A strict-correlation bound on the ground state of three electrons hopping on 11 sites of a square lattice

A finite lattice model has three spin-½ electrons, at most two per site. The sites are A (2,0), B (3,0), C (0,1), D (1,1), E (2,1), F (3,1), G (1,2), H (2,2), J (3,2), K (4,2), L (3,3):

      A B
  C D E F
    G H J K
        L

The Coulomb pair energy 120/r is rounded to w = 120, 85, 60, 54, 42, 40, 38, 33, 29 at squared distances r² = 1, 2, 4, 5, 8, 9, 10, 13, 17. A pair on one site has w = 360. A uniform field, adding 24 per unit of the first coordinate, gives the rounded site energies v = A 48, B 72, C 0, D 24, E 48, F 72, G 24, H 48, J 72, K 96, L 72. With n_i counting the particles on site i, the Hamiltonian is Ĥ = T + Σ v_i n_i + W, where W is the total repulsion and T hops with amplitude −t = −10 along the bonds AB, AE, BF, CD, DE, DG, EF, EH, FJ, GH, HJ, JK, JL. E₀ is its lowest eigenvalue.

Bounds are rounded outwards (lower ones down, upper ones up). Gaps come from the printed numbers.

The pair energies are
    A   B   C   D   E   F   G   H   J   K   L
A 360 120  54  85 120  85  54  60  54  42  38
B     360  38  54  85 120  42  54  60  54  40
C         360 120  60  40  85  54  38  29  33
D             360 120  60 120  85  54  38  42
E                 360 120  85 120  85  54  54
F                     360  54  85 120  85  60
G                         360 120  60  40  54
H                             360 120  60  85
J                                 360 120 120
K                                     360  85
L                                         360

Upper bounds. Without hopping, the best configuration (list of occupied sites) is ACL, with repulsion 54 + 38 + 33 = 125 and site energy 120, so E₀ ≤ 245. A trial vector from diagonalizing 605 states of least |S_z| gives E₀ ≤ 227.55, with ⟨n⟩ = A 0.62, B 0.24, C 0.97, D 0.03, E 0.09, F 0.04, G 0.02, H 0.07, J 0.20, K 0.02, L 0.69 (rounding makes them total 2.99). Gaps are relative to the 17.45 that hopping gains.

Lower bounds. For any potential u, Ĥ = (T + Σ (v_i + u_i) n_i) + (W − Σ u_i n_i). The first part describes free fermions, and is at least the sum of its lowest filled levels, which are rounded down here. The second is classical, and is at least its minimum over the 275 configurations.
1. Take u = 0. The filled levels sum to −2·4.50 + 12.67 = 3.67. The classical minimum is 111, at BCL. So E₀ ≥ 114.67 (gap 647%).
2. Take u = −v, which leaves bare hopping. The filled levels sum to −2·27.94 − 16.52 = −72.40. The classical minimum is 125 + 120 = 245, at ACL. So E₀ ≥ 172.60 (gap 315%).
3. Take the mean field of the trial occupations, Σ_{j≠i} w_ij ⟨n_j⟩ + 180⟨n_i⟩, rounded and shifted: u = (85, 46, 96, 82, 75, 46, 33, 50, 62, 0, 63). The filled levels sum to 2·52.49 + 89.27 = 194.25. The classical minimum is 125 − 244 = −119, at ACL. So E₀ ≥ 75.25 (gap 873%).
4. Maximize over u, which is Kohn–Sham theory with the strictly correlated functional, and round: u = (34, 14, 71, 100, 56, 31, 61, 45, 25, 0, 4). The filled levels sum to 2·66.07 + 69.11 = 201.25. The classical minimum is 146 − 130 = 16, at ACJ (tied with ACL, BCH, CDJ, CDK, CEK, CEL and CFG). So E₀ ≥ 217.25 (gap 59%).

Before u is rounded, mixtures of the free ground states and of the classical minima share one density, A 0.34, B 0.24, C 1.00, D 0.08, E 0.19, F 0.15, G 0.15, H 0.24, J 0.27, K 0.03, L 0.31 (uncertified). The determinant of the filled levels is itself a trial state, with energy at most 302.4, which is worse than not hopping at all. The gap of 10.30 has two sources: the trial vector lies 6.98 above step 4's sum of levels and 3.32 above its classical minimum. Eight of the vector's likeliest configurations are
configuration | repulsion W | Σu | W − Σu above its minimum | probability
ACL | 54 + 38 + 33 = 125 | 109 | 0 | 0.412
BCL | 38 + 40 + 33 = 111 | 89 | 6 | 0.154
ACJ | 54 + 54 + 38 = 146 | 130 | 0 | 0.131
CEL | 60 + 33 + 54 = 147 | 131 | 0 | 0.071
BCJ | 38 + 60 + 38 = 136 | 110 | 10 | 0.042
ACH | 54 + 60 + 54 = 168 | 150 | 2 | 0.038
BCH | 38 + 54 + 54 = 146 | 130 | 0 | 0.025
CFL | 40 + 33 + 60 = 133 | 106 | 11 | 0.023

Changing the hopping, with u optimized anew and each gap relative to that hopping's gain:
t | E₀ ≥, with u = 0 | E₀ ≥, best u | E₀ ≤ | gap
2 | 132.5 | 244.111 | 244.180 | 8.4%
8 | 120.4 | 227.04 | 233.44 | 55%
10 | 114.6 | 217.25 | 227.55 | 59%
20 | 73.4 | 161.99 | 186.17 | 41%
80 | −325.7 | −240.77 | −177.44 | 15%
200 | −1186.6 | −1098.58 | −1015.68 | 6.6%